Three strictly correlated electrons in a harmonic wire

On a continuous line, ρ is the density of oscillator levels of unit length, occupied by 1 in n = 0 and 2 in n = 1. Pairs at distance d repel with w = 1/d. V is the least mean repulsion of any plan, a joint distribution of the three positions with density ρ.

Bounds on the repulsion are rounded outwards (lower ones down, upper ones up), but the terms of a sum to the nearest. Gaps come from the printed numbers.

Let N(x) be the mean number to the left of x. For falling, convex w, Seidl's plan is optimal (Colombo, De Pascale and Di Marino): draw t uniformly from (0, 1), and put the electrons where N(x) = t, t + 1 and t + 2. It keeps the count in every interval as steady as whole numbers allow. Here the electrons' territories meet at x = −0.67 and 0.67.

To bound its energy, cut t into K equal slices. Since w is convex, a pair's mean repulsion in a slice is at least w at its mean distance (Jensen), and at most the chord of w there, drawn across all distances that the positions' ranges allow (w at the least, if they are unbounded). For K = 5, with the chords from unrounded positions:
t | ranges of the positions | mean positions | repulsion ≥ | ≤
0 to 0.2 | −∞ to −1.55, −0.67 to −0.45, 0.67 to 0.86 | −1.86, −0.56, 0.76 | 0.769 + 0.382 + 0.758 ≥ 1.90 | 2.36
0.2 to 0.4 | −1.55 to −1.26, −0.45 to −0.17, 0.86 to 1.05 | −1.40, −0.32, 0.95 | 0.926 + 0.426 + 0.787 ≥ 2.13 | 2.24
0.4 to 0.6 | −1.26 to −1.05, −0.17 to 0.17, 1.05 to 1.26 | −1.153, 0.000, 1.153 | 0.867 + 0.434 + 0.867 ≥ 2.16 | 2.28
0.6 to 0.8 | −1.05 to −0.86, 0.17 to 0.45, 1.26 to 1.55 | −0.95, 0.32, 1.40 | 0.787 + 0.426 + 0.926 ≥ 2.13 | 2.24
0.8 to 1 | −0.86 to −0.67, 0.45 to 0.67, 1.55 to ∞ | −0.76, 0.56, 1.86 | 0.758 + 0.382 + 0.769 ≥ 1.90 | 2.36

Averaging over the slices, with the last upper bound standing for V in gap/V:
K | V ≥ | V ≤ | gap/V | time
1 | 2.04 | no bound | – | <0.01 s
2 | 2.04 | 3.62 | 77% | <0.01 s
5 | 2.044 | 2.296 | 12% | 0.02 s
20 | 2.0588 | 2.0813 | 1.1% | 0.05 s
100 | 2.05997 | 2.06200 | 0.099% | 0.3 s
500 | 2.060094 | 2.060333 | 0.012% | 1 s

The dual certificate is the Kantorovich potential u, whose slope at x is the leftward force from the other electrons when one is at x. With u(−∞) = 0, uncertified and from unrounded positions:
x | ρ | N(x) | the others | u′ | u
−2 | 0.18 | 0.048 | −0.6, 0.7 | 0.66 | 1.12
−1.5 | 0.59 | 0.229 | −0.4, 0.9 | 1.03 | 1.54
−1 | 1.0 | 0.651 | 0.3, 1.3 | 0.82 | 2.03
−0.5 | 0.88 | 1.159 | −1.6, 0.8 | −0.20 | 2.28
0 | 0.56 | 1.500 | −1.2, 1.2 | 0.00 | 2.18
0.5 | 0.88 | 1.841 | −0.8, 1.6 | 0.20 | 2.28
1 | 1.0 | 2.349 | −1.3, −0.3 | −0.82 | 2.03
1.5 | 0.59 | 2.771 | −0.9, 0.4 | −1.03 | 1.54
2 | 0.18 | 2.952 | −0.7, 0.6 | −0.66 | 1.12